The transverse-field Ising model on an elongated triangular pyramid, at Γ = 1.5

With Pauli matrices on 7 sites, H = C − Γ Σ Xᵢ and C = Σ J ZᵢZⱼ over 12 bonds:
J = 2 on 1–7, 2–7, 3–7, 4–5, 4–6, 5–6
J = 1 on 1–2, 1–3, 1–4, 2–3, 2–5, 3–6
Bound the lowest energy E₀.

Bounds are rounded outwards (lower ones down, upper ones up), and the values g(b) are rounded down before they are summed. Errors come from the printed bounds.

C is least, −8, in 6 configurations, such as {2,3,4} down, which frustrates 1–7, 2–3, 5–6. So −8 − 7×1.5 = −18.5 ≤ E₀ ≤ −10.5, the energy with every X = 1. Give each site half of its bonds' energy, of size at most ½Σ|J|. Xᵢ anticommutes with that, so E₀ ≥ −6×√(1.5² + 2.5²) − √(1.5² + 3²) ≥ −20.847. That ignores frustration. Sharing out only 0.3C, and bounding the rest by C's minimum, E₀ ≥ −0.7×8 − 6×√(1.5² + 0.75²) − √(1.5² + 0.9²) ≥ −17.412.

No off-diagonal element is positive, so E₀ ≥ min Hψ/ψ over configurations, for any ψ > 0 (Barta). Take ψ = r^(C/2) with r = 0.803. If flipping site i raises C by 2bᵢ, then Hψ/ψ = Σ g(bᵢ) with g(b) = −b/2 − 1.5×0.803ᵇ, which is at least −3.403 at b = 6, −3.001 at 5, −2.277 at 3, −1.968 at 2, −1.705 at 1, −1.368 at −1, −1.327 at −2, −1.397 at −3, −1.993 at −5, −2.595 at −6. The worst configuration at each value of C:
C | configurations | down spins of the worst | Hψ/ψ
−8 | 6 | {2,3,4} | g(5) + 2g(3) + g(2) + 3g(1) ≥ −14.638
−6 | 18 | {1,2,3,4} | g(6) + g(3) + 4g(1) + g(−1) ≥ −13.868
−4 | 24 | {1…5} | g(6) + g(5) + g(1) + 4g(−1) ≥ −13.581
−2 | 18 | {2,4} | 2g(5) + g(1) + 2g(−1) + g(−2) + g(−3) ≥ −13.167
0 | 14 | {1,2,3} | g(6) + 3g(1) + 3g(−3) ≥ −12.709
2 | 12 | {1,2} | 2g(3) + g(2) + g(−1) + 2g(−3) + g(−5) ≥ −12.677
4 | 6 | {1,2,4,5,6} | g(2) + 3g(1) + g(−3) + 2g(−5) ≥ −12.466
6 | 14 | {1…6} | g(6) + 3g(−1) + 3g(−5) ≥ −13.486
8 | 12 | {4} | g(5) + 2g(−1) + g(−3) + 2g(−5) + g(−6) ≥ −13.715
12 | 2 | {4,5,6} | 6g(−3) + g(−6) ≥ −10.977
18 | 2 | {} | 6g(−5) + g(−6) ≥ −14.553
So Barta's bound is E₀ ≥ −14.638.

The eigenvector certifies −13.48790 ≤ E₀ ≤ −13.48789. It has mean X ≈ 0.83, and weight ≈ 0.24 on the 6 minima of C. Optimized Barta and Rayleigh bounds, with sizes counted after symmetry, and errors from that upper end relative to the 2.98789 that it gains below −10.5:
  log ψ ∝ C (1 parameter): −14.630 (38%) and −13.412 (2.5%)
  a weight per bond (4 parameters): −14.025 (18%) and −13.461 (0.90%)
  + ZᵢZⱼ at distance 2 (6 parameters): −13.700 (7.1%) and −13.4826 (0.18%)
  + any function of each bᵢ (11 parameters): −13.532 (1.5%) and −13.4875 (0.013%)
Minimizing ⟨H⟩ subject only to ⟨O†O⟩ ≥ 0 needs no enumeration. It gives −13.845 (12%; 21 moments) with O spanned by 1 and single Paulis, −13.842 (12%; 43 moments) with bond ZZ too and −13.4915 (0.12%; 207 moments, 0.1 s) with all bond strings.

The two simple lower bounds at other fields, each retuned, with wC shared out among the sites and the rest bounded by C's minimum:
Γ | w | anticommutation ≥ | r | Barta ≥ | E₀ ≤
0.25 | 0.05 | −9.57 | 0.592 | −8.66 | −8.15
1 | 0.2 | −14.28 | 0.755 | −11.95 | −10.76
3 | 0.6 | −26.83 | 0.8752 | −23.74 | −22.86
10 | 1 | −72.29 | 0.9544 | −71.05 | −70.67